A particle in a hexomino

A · ·
B C D
E · F

A to F are unit squares. Bound the lowest eigenvalue λ of the continuum −∇² in the lettered region, with ψ = 0 on its walls. Where is the coarse lower bound's slack?

Bounds are rounded outwards (lower ones down, upper ones up). Gaps come from the printed bounds.

Enlarging the region lowers λ, so the enclosing 3×3 box gives λ ≥ π²(1/9 + 1/9) ≥ 2.193. Rounding it into a disc of the same area 6 also lowers it (Faber–Krahn), so λ ≥ 2.4048²π/6 ≥ 3.028. Along a wall-to-wall chord of length ℓ, the kinetic energy is at least π²/ℓ² per unit probability. Summed over the axis-parallel chords through a point, 1/ℓ² is 1/9 + 1/9 = 2/9 in B; 1/9 + 1/4 = 13/36 in D; 1/9 + 1 = 10/9 in A, C and E; 1/4 + 1 = 5/4 in F. So λ ≥ 2π²/9 ≥ 2.193.

The inscribed 1×3 rectangle ABE gives λ ≤ 10π²/9 ≤ 10.97. A better trial state mixes the normalized ground states of three rectangles, each extended by zero: u₁ on ABE (1×3, level 10.97), u₂ on BCD (3×1, level 10.97) and u₃ on DF (1×2, level 12.34). Where they overlap, (∫uᵢuⱼ, ∫∇uᵢ·∇uⱼ) is (0.256, 0.563) for u₁u₂; (0.214, 0.767) for u₂u₃. These are rounded to the safe side, and ψ = 9u₁ + 10u₂ + 4u₃ has ∫ψ² ≥ 260.2 and ∫|∇ψ|² ≤ 2345.71, so λ ≤ 9.016.

Hersch's method gives each shared edge its own number p, and adds p∫ψ² over that edge to the energy on one side and −p∫ψ² on the other, which changes nothing in total. Each square then separates into intervals with these Robin coefficients at their ends (∞ at walls), and λ is at least the lowest square's level. The table gives each interval's two coefficients and its ground state, with rounded constants and coordinates measured within the square, and adds up the exact levels, each rounded down.

square | x ends: ground state | y ends: ground state | level ≥
A | (∞, ∞): sin(πx) | (−1.7, ∞): sinh(1.55(1−y)) | 9.86 − 2.42 = 7.44
B | (∞, 1.5): sin(2.17x) | (1.7, 1.7): cos(1.62y − 0.81) | 4.72 + 2.62 = 7.34
C | (−1.5, 0): cosh(1.62(1−x)) | (∞, ∞): sin(πy) | −2.64 + 9.86 = 7.22
D | (0, ∞): cos(πx/2) | (1.7, ∞): sin(2.22(1−y)) | 2.46 + 4.94 = 7.40
E | (∞, ∞): sin(πx) | (∞, −1.7): sinh(1.55y) | 9.86 − 2.42 = 7.44
F | (∞, ∞): sin(πx) | (∞, −1.7): sinh(1.55y) | 9.86 − 2.42 = 7.44

Hence λ ≥ 7.22, set by C. Subdividing tightens this. Each row below uses the optimal p on its grid for the lower bound, and Rayleigh–Ritz with piecewise biquadratic functions for the upper one. Graded parts grow as 1:3:5:… from both ends.

parts per side | numbers p | functions | lower | upper | gap/upper | time
1 | 5 | 11 | 7.34 | 8.27 | 11% | 7 ms
2 equal | 34 | 69 | 7.46 | 8.13 | 8.2% | 10 ms
4 equal | 164 | 329 | 7.72 | 8.05 | 4.1% | 20 ms
8 equal | 712 | 1425 | 7.87 | 8.03 | 2.0% | 70 ms
8 graded | 712 | 1425 | 7.941 | 8.010 | 0.86% | 70 ms
16 graded | 2960 | 5921 | 7.987 | 8.007 | 0.25% | 0.3 s

The certificate's 7.22 closes 84% of the gap between Faber–Krahn's 3.028 and the upper bound 8.007.

With undivided squares, the best p makes all 6 levels equal, and their Lagrange multipliers act as probabilities. On the best trial state the 6 inequalities have a total slack of 8.007 − 7.34 ≈ 0.67. The shares, uncertified, are:

square | multiplier | trial probability | slack
B | 55.4% | 59.2% | 70.4%
C | 22.7% | 20.5% | 8.4%
A, E (each) | 8.1% | 7.8% | 6.5%
D | 4.5% | 4.0% | 7.2%
F | 1.2% | 0.7% | 1.0%